An electron in a disc with a magnetic field and a Robin wall: Temple and Lehmann bounds

In effective atomic units, H = ½(−i∇ + A)² acts in the 2D continuum region r < 1.5, with ∂ψ/∂r = −0.25ψ at r = 1.5. The vector potential A_φ = ½r describes a uniform field B = 1. States go as e^(imφ). Enclose E, the lowest level with m = 0. Levels are counted within that sector.

Bounds, including intermediate ones, are rounded outwards (lower ones down, upper ones up). Gaps come from the printed numbers.

If E < ρ ≤ E₂, the second level, then (H − E)(H − ρ) ≥ 0. That gives Temple's E ≥ ⟨H⟩ − variance/(ρ − ⟨H⟩) whenever ⟨H⟩ < ρ. Here ½(m/r + A_φ)² = 0.125r². Since 0.125r² ≥ 0, and the second level without it is at least 3.428, E₂ ≥ 3.428. Rounding down, take ρ = 3.4.

Put r = 1.5x and write the radial function as f(x). On 0 < x < 1,
  Hf = [−64x f″ − 64f′ + 81x³ f]/(288x).
The measure is x dx, and f needs f′(1) = −(3/8)f(1). The first three basis functions are
  f₁ = 19 − 3x²,  Hf₁ = 8/3 + (171/32)x² − (27/32)x⁴
  f₂ = 35x² − 19x⁴,  Hf₂ = −280/9 + (608/9)x² + (315/32)x⁴ − (171/32)x⁶
  f₃ = 51x⁴ − 35x⁶,  Hf₃ = −(544/3)x² + 280x⁴ + (459/32)x⁶ − (315/32)x⁸
i, j | ⟨fᵢ, fⱼ⟩ | ⟨fᵢ, Hfⱼ⟩ | ⟨Hfᵢ, Hfⱼ⟩
1, 1 | 307/2 | 33553/768 | 2512987/184320
1, 2 | 2297/24 | 180179/5760 | 9314939/368640
2, 2 | 4441/60 | 511813/6912 | ≈230.203643
1, 3 | 279/4 | 31387/1280 | 2728781/92160
2, 3 | 7097/120 | 44945/576 | ≈324.981205
3, 3 | 501/10 | 51597/512 | 5282121287/7741440

Alone, f₁ has ⟨H⟩ = 33553/117888 ≈ 0.2846176 and variance 0.0078125. Subtracting 0.0078125/3.1154 ≈ 0.0025077 gives E ≥ 0.28210.
The 2×2 secular equation ε² − 3.912016ε + 1.025004 ≈ 0 has roots 0.28241 and 3.6297 (rounded up), so E ≤ 0.28241. Lehmann's vector, which maximizes the Temple bound, is near
  f = 14f₁ − f₂ = 266 − 77x² + 19x⁴,
  Hf = 616/9 + (1045/144)x² − (693/32)x⁴ + (171/32)x⁶,
with ⟨H⟩ ≈ 0.28242832 and variance 1.0703e-4. Subtracting 1.0703e-4/3.1176 ≈ 0.00003433 gives E ≥ 0.2823939.
The 3×3 secular equation ε³ − 16.4045ε² + 48.9980ε − 12.5512 ≈ 0 has roots 0.28240, 3.5295 and 12.593 (rounded up), so E ≤ 0.28240. Lehmann's vector is near
  f = 198f₁ − 17f₂ + f₃ = 3762 − 1189x² + 374x⁴ − 35x⁶,
  Hf = 9512/9 − (39127/144)x² − (1741/32)x⁴ + (1683/16)x⁶ − (315/32)x⁸,
with ⟨H⟩ ≈ 0.28239707051 and variance 3.100e-7. Subtracting 3.100e-7/3.118 ≈ 0.00000009942 gives E ≥ 0.2823969710.

The gap is given relative to Δ = E₂ − E ≈ 3.25:
functions | Ritz upper | Temple with Ritz's vector | Lehmann lower | gap/Δ | seconds
1 | 0.2847 | 0.2821 | 0.2821 | 8.0e-4 | 0.002
2 | 0.2824003 | 0.2823863 | 0.2823943 | 1.8e-6 | 0.003
3 | 0.282397063 | 0.282396945 | 0.282396976 | 2.7e-8 | 0.003

The lower bound that each floor gives, with three functions (the last is min Hψ/ψ for a polynomial with one node):
floor | ρ | Lehmann
potential's minimum | 3.428 | 0.2823969784
local energy | 3.52 | 0.2823970156
That improves the best lower bound to 0.2823970156.

Local-energy bounds on the lowest level at five values of m:
m | lower | upper
1 | 1.6408 | 1.6409
0 | 0.2823 | 0.2824
−1 | 0.6408 | 0.6409
−2 | 1.5347 | 1.5348
−3 | 2.9444 | 2.9445
So E lies below every level of m = 1, −1, −2 and −3.